Frustrating spins 1 on a 6-site fragment of the triangular lattice

All 6 sites have spin s = 1. H = Σ J Sᵢ·Sⱼ over 7 bonds:
J = 1 on 1–3, 2–3, 3–4, 3–5, 5–6
J = x on 1–2, 2–5
As x rises from 0, bound the first point x* at which the ground state's total spin changes.

Bounds are rounded outwards (lower ones down, upper ones up), and the intercepts and slopes of the states' lines are rounded up. Percentages come from the printed bounds.

Write H = A + xB. For x ≤ 0, Lieb–Mattis applies to the sublattices {1,2,4,5} and {3,6}, of spins 4×1 = 4 and 2×1 = 2, so S = 2. Let E be the lowest energy with S = 2, and F that of the other 6 sectors. Certified diagonalization (<0.1 s) gives, at x = 0:
S | multiplets | energy ≥ | slope ⟨B⟩ ≤
0 | 15 | −4.646 | −2.191
1 | 36 | −5.602 | −0.620
2 | 40 | −6.577 | 1.785
3 | 29 | −5.792 | 1.746
4 | 15 | −4.120 | 1.988
5 | 5 | −0.087 | 1.992
The one sector left out has energy ≥ 4.999.

Split B into solvable pieces, with S(…) summing spins:
  S₂·S(1,5) ≥ −1×(2 + 1) = −3
So B ≥ −3. By Weyl, F ≥ −5.792 − 3x while E's state at x = 0 gives E ≤ −6.576 + 1.785x, so x* ≥ 0.784/4.785 ≥ 0.163.

E and F are concave, so they lie above their chords and below their states' lines ⟨A⟩ + x⟨B⟩. The spin holds while one of E's lines is under F's chords, and has changed once one of F's lines is under E's chords. A coarse scan first finds the spin changed at x = 0.5, so start there.
x = 0.5: E ≥ −5.847 with line −6.139 + 0.586x, and F ≥ −6.085 (S = 1) with line −5.422 − 1.324x.
  −6.576 + 1.785x minus F's chord is −0.784 at 0 and 0.4015 at 0.5, so x* ≥ 0.5×0.784/1.1855 ≥ 0.330.
  −5.422 − 1.324x minus E's chord is 1.155 at 0 and −0.237 at 0.5, so x* ≤ 0.5×1.155/1.392 ≤ 0.415.
x = 0.35: E ≥ −6.003 with line −6.48 + 1.365x, and F ≥ −5.906 (S = 1) with line −5.526 − 1.083x.
  [0, 0.35] is safe: at worst, at 0.35, −6.002 < −5.906.
  −6.48 + 1.365x minus F's chord is −0.09625 at 0.35 and 0.2875 at 0.5, so x* ≥ 0.35 + 0.15×0.09625/0.38375 ≥ 0.3876.
  −5.526 − 1.083x minus E's chord is 0.09795 at 0.35 and −0.2205 at 0.5, so x* ≤ 0.35 + 0.15×0.09795/0.31845 ≤ 0.3962.
x = 0.4: E ≥ −5.9386 with line −6.4131 + 1.1865x, and F ≥ −5.9615 (S = 1) with line −5.5007 − 1.1517x.
  −6.4131 + 1.1865x minus F's chord is −0.091825 at 0.35 and 0.023 at 0.4, so x* ≥ 0.35 + 0.05×0.091825/0.114825 ≥ 0.3899.
  −5.5007 − 1.1517x minus E's chord is 0.099205 at 0.35 and −0.02278 at 0.4, so x* ≤ 0.35 + 0.05×0.099205/0.121985 ≤ 0.3907.

So 0.3899 ≤ x* ≤ 0.3907. The width is 0.21% of the lower end, and Weyl's bound reached 42% of that end. To first order in x, S = 1 would cross at (−5.602 + 6.577)/(1.785 + 0.62) ≈ 0.405. Classical spins start to cant near 0.333. Further diagonalization finds a ground state with S = 1 at x = 0.392 and 0.5; S = 0 at x = 1, 1.5, 2, 3, 5 and 10.